Which solvable potential comes closest to a power plus a logarithm?

In the continuum in three dimensions, H = −∇² + V(r) (ħ = 1, mass ½), with V(r) = √r + ln r. With n radial nodes, bound the levels (n = 2, ℓ = 1), (n = 3, ℓ = 0), (n = 0, ℓ = 6) and (n = 2, ℓ = 3) by pointwise comparison with solvable potentials. Errors, in brackets, are relative to the kinetic energy.

Bounds are rounded outwards (lower ones down, upper ones up). Errors and the gap come from the printed numbers.

Let U be V plus the centrifugal term. If U − W ≥ c everywhere, min–max puts each level above c plus W's level, and U − W ≤ c puts it below. Each c is proved in interval arithmetic, for rounded parameters. Only some of the forms tried are listed. On each side the last is the best, leaving aside any that barely improves on a simpler one. Errors are measured from the middle of the node count's interval.

For n = 2, ℓ = 1, U = √r + ln r + 2/r², and a validated node count gives 5.0067 < E < 5.0068, with a kinetic energy near 1.08.
- The Coulomb form, W = s(s − 1)/r² − b/r, has the level −b²/(2n + 2s)². With s = 2 and b = 7.99: W = 2/r² − 7.99/r and U − W ≥ 5.383, tightest at r ≈ 4.0. Adding −(7.99/8)² ≈ −0.998 gives E ≥ 4.38 (58%).
- The Pöschl–Teller form, W = α²s(s − 1)/sinh²(αr) − α²b(b + 1) sech²(αr), has the level −α²(b − s − 2n)² if b > s + 2n. With α = 0.19, s = 1.66 and b = 9.81: W = 0.03955116/sinh²(0.19r) − 3.82826421 sech²(0.19r) and U − W ≥ 5.5527, tightest at r ≈ 1.3 and 6.7. Adding −(0.19·4.15)² ≈ −0.62173 gives E ≥ 4.930 (7.1%).
- From below, the search found no gain from moving s away from 2 in the Coulomb form.
- The oscillator form, W = s(s − 1)/r² + b²r², has the level b(4n + 2s + 1). With s = 2 and b = 0.171: W = 2/r² + 0.029241r² and U − W ≤ 3.191, tightest at r ≈ 6.2. Adding 0.171·13 ≈ 2.223 gives E ≤ 5.42 (38%).
- The trigonometric Rosen–Morse form, W = s(s − 1)α²/sin²(αr) − bα cot(αr), has the level −b²/(2n + 2s)² + α²(n + s)² inside a wall at π/α. With α = 0.22, s = 2.84 and b = 6.7: W = 0.25291904/sin²(0.22r) − 1.474 cot(0.22r) and U − W ≤ 4.4248, tightest at r ≈ 1.4 and 7.0. Adding 1.0648² − (6.7/9.68)² ≈ 0.6547 gives E ≤ 5.080 (6.8%).
- From above, the search found no gain from moving s away from 2 in the oscillator form.
The gap is 14%. This is how far the two best curves lie from U:
r | 0.95 | 3 | 6.4 | 7.9 | 9.4
probability inside r | 2% | 15% | 50% | 85% | 98%
Pöschl–Teller, below | 0.092 | 0.202 | 0.002 | 0.039 | 0.179
trigonometric Rosen–Morse, above | 0.211 | 0.146 | 0.007 | 0.024 | 0.223

For n = 3, ℓ = 0, U = √r + ln r, and a validated node count gives 5.256 < E < 5.257, with a kinetic energy near 1.11.
- Pöschl–Teller, with α = 0.21, s = 0.75 and b = 9.96: W = −0.00826875/sinh²(0.21r) − 4.81402656 sech²(0.21r) and U − W ≥ 5.51, tightest at r ≈ 0.55 and 7.2. Adding −(0.21·3.21)² ≈ −0.454 gives E ≥ 5.05 (19%).
- Oscillator, with s = 1 and b = 0.155: W = 0.024025r² and U − W ≤ 3.415, tightest at r ≈ 6.9. Adding 0.155·15 ≈ 2.325 gives E ≤ 5.74 (44%).
- Trigonometric Rosen–Morse, with α = 0.22, s = 2.05 and b = 5.83: W = 0.104181/sin²(0.22r) − 1.2826 cot(0.22r) and U − W ≤ 4.555, tightest at r ≈ 0.96 and 8.0. Adding 1.111² − (5.83/10.1)² ≈ 0.901 gives E ≤ 5.46 (18%).

For n = 0, ℓ = 6, U = √r + ln r + 42/r², and a validated node count gives 5.66357 < E < 5.66358, with a kinetic energy near 1.15.
- Coulomb, with s = 7 and b = 14.9: W = 42/r² − 14.9/r and U − W ≥ 6.7135, tightest at r ≈ 6.5. Adding −(14.9/14)² ≈ −1.1327 gives E ≥ 5.580 (7.3%).
- Pöschl–Teller, with α = 0.11, s = 6.28 and b = 16.2: W = 0.40121664/sinh²(0.11r) − 3.371544 sech²(0.11r) and U − W ≥ 6.85035, tightest at r ≈ 7.9. Adding −(0.11·9.92)² ≈ −1.19072 gives E ≥ 5.6596 (0.35%).
- Oscillator, with s = 7 and b = 0.153: W = 42/r² + 0.023409r² and U − W ≤ 3.4448, tightest at r ≈ 7.0. Adding 0.153·15 ≈ 2.2950 gives E ≤ 5.740 (6.6%).
- Trigonometric Rosen–Morse, with α = 0.12, s = 8.61 and b = 17.4: W = 0.94351824/sin²(0.12r) − 2.088 cot(0.12r) and U − W ≤ 5.62002, tightest at r ≈ 8.2. Adding 1.0332² − (17.4/17.22)² ≈ 0.04649 gives E ≤ 5.6666 (0.26%).

For n = 2, ℓ = 3, U = √r + ln r + 12/r², and a validated node count gives 5.6977 < E < 5.6978, with a kinetic energy near 1.16.
- Coulomb, with s = 4 and b = 12.5: W = 12/r² − 12.5/r and U − W ≥ 6.32, tightest at r ≈ 5.7. Adding −(12.5/12)² ≈ −1.085 gives E ≥ 5.23 (40%).
- Pöschl–Teller, with α = 0.13, s = 3.46 and b = 14.4: W = 0.14384604/sinh²(0.13r) − 3.747744 sech²(0.13r) and U − W ≥ 6.4772, tightest at r ≈ 2.5 and 8.6. Adding −(0.13·6.94)² ≈ −0.8140 gives E ≥ 5.663 (3.0%).
- Oscillator, with s = 4 and b = 0.141: W = 12/r² + 0.019881r² and U − W ≤ 3.638, tightest at r ≈ 7.8. Adding 0.141·17 ≈ 2.397 gives E ≤ 6.04 (30%).
- Trigonometric Rosen–Morse, with α = 0.15, s = 5.25 and b = 11.9: W = 0.50203125/sin²(0.15r) − 1.785 cot(0.15r) and U − W ≤ 5.2188, tightest at r ≈ 8.9. Adding 1.0875² − (11.9/14.5)² ≈ 0.5091 gives E ≤ 5.728 (2.6%).

By these comparisons, the step from (n = 2, ℓ = 1) up to (n = 3, ℓ = 0) is between −0.03 and 0.53, which leaves their order open.